Anticommutation bounds for the Kitaev–Heisenberg model on an 11-site fragment of the kagome lattice

With Pauli matrices X, Y, Z on 11 sites, H is the sum of
5XᵢXⱼ + YᵢYⱼ + ZᵢZⱼ on i–j = 1–3, 2–5, 4–9, 6–7, 8–10
XᵢXⱼ + 5YᵢYⱼ + ZᵢZⱼ on i–j = 2–4, 3–8, 5–6, 7–10, 9–11
XᵢXⱼ + YᵢYⱼ + 5ZᵢZⱼ on i–j = 4–5, 7–8
Bound its lowest eigenvalue E₀.

Bounds, including those on the stars' eigenvalues, are rounded outwards (lower ones down, upper ones up). Percentages come from the printed bounds.

The 36 terms alone give E₀ ≥ −12×5 − 24×1 = −84. If strings P anticommute in pairs, (Σ cP)² = Σ c². Split H into such groups, and add up their minima:
  5X₁X₃ + 5Y₃Y₈ ≥ −√50
  Y₁Y₃ + Z₃Z₈ ≥ −√2
  Z₁Z₃ + X₃X₈ ≥ −√2
  5X₂X₅ + 5Y₂Y₄ + 5Z₄Z₅ ≥ −√75
  Y₂Y₅ + Z₂Z₄ + X₄X₅ ≥ −√3
  Z₂Z₅ + X₂X₄ + Y₄Y₅ ≥ −√3
  5X₄X₉ + 5Y₉Y₁₁ ≥ −√50
  Y₄Y₉ + Z₉Z₁₁ ≥ −√2
  Z₄Z₉ + X₉X₁₁ ≥ −√2
  5X₆X₇ + 5Y₅Y₆ ≥ −√50
  Y₆Y₇ + Z₅Z₆ ≥ −√2
  Z₆Z₇ + X₅X₆ ≥ −√2
  5X₈X₁₀ + 5Y₇Y₁₀ + 5Z₇Z₈ ≥ −√75
  Y₈Y₁₀ + Z₇Z₁₀ + X₇X₈ ≥ −√3
  Z₈Z₁₀ + X₇X₁₀ + Y₇Y₈ ≥ −√3
So E₀ ≥ −3×√50 − 6×√2 − 2×√75 − 4×√3 ≥ −53.948.

Or split H into stars, each with half of each of one site's bonds. Their lowest eigenvalues are at least −3.5 for {1,11}, −4.773 for {2,3,6,9,10} and −5.925 for {4,5,7,8}, so E₀ ≥ −54.565.

From above, take a stabilizer state with X₂X₄ = Y₂Y₄ = X₃X₈ = Y₃Y₈ = X₅X₆ = Y₅Y₆ = X₇X₁₀ = Y₇Y₁₀ = X₉X₁₁ = Y₉Y₁₁ = −1. Then Z₂Z₄ = −X₂X₄·Y₂Y₄ = −1, Z₃Z₈ = −X₃X₈·Y₃Y₈ = −1, Z₅Z₆ = −X₅X₆·Y₅Y₆ = −1, Z₇Z₁₀ = −X₇X₁₀·Y₇Y₁₀ = −1 and Z₉Z₁₁ = −X₉X₁₁·Y₉Y₁₁ = −1. The other 21 terms average 0, as each anticommutes with one of these (X₁X₃ with Y₃Y₈, Y₁Y₃ with X₃X₈, Z₁Z₃ with X₃X₈, X₂X₅ with Y₂Y₄, Y₂Y₅ with X₂X₄, Z₂Z₅ with X₂X₄, X₄X₉ with Y₂Y₄, Y₄Y₉ with X₂X₄, …). So E₀ ≤ −5×5 − 10×1 = −35.

A Lanczos vector on 2048 states certifies E₀ ≤ −43.61484. Relative to that upper bound, the groups are 24% off, the stars 25% and the stabilizer state 20%. A moment bound minimizes ⟨H⟩ requiring only ⟨O†O⟩ ≥ 0, for O in the span of 1 and:
  the 33 single Paulis (165 moments after symmetry): E₀ ≥ −72.601, 66% off
  the 36 terms, knowing only which anticommute (Lovász): E₀ ≥ −53.123, 22% off
  the terms, with their true products (510 moments, 0.1 s): E₀ ≥ −46.566, 6.8% off
  + all strings on a site or bond (1194 moments, 0.7 s): E₀ ≥ −45.627, 4.6% off
  + products of touching terms (3759 moments, 16 s): E₀ ≥ −43.914, 0.69% off

Uncertified means of each type of term:
term | Lovász | last relaxation | a ground state
XX on 1–3, 2–5, 4–9, … | −0.673 | −0.645 | −0.639
YY on 1–3, 2–5, 4–9, … | −0.673 | −0.626 | −0.621
ZZ on 1–3, 2–5, 4–9, … | −0.673 | −0.451 | −0.451
XX on 2–4, 3–8, 5–6, … | −0.673 | −0.626 | −0.621
YY on 2–4, 3–8, 5–6, … | −0.673 | −0.645 | −0.639
ZZ on 2–4, 3–8, 5–6, … | −0.673 | −0.451 | −0.451
XX on 4–5, 7–8 | −0.427 | 0.388 | 0.372
YY on 4–5, 7–8 | −0.427 | 0.388 | 0.372
ZZ on 4–5, 7–8 | −0.427 | −0.243 | −0.244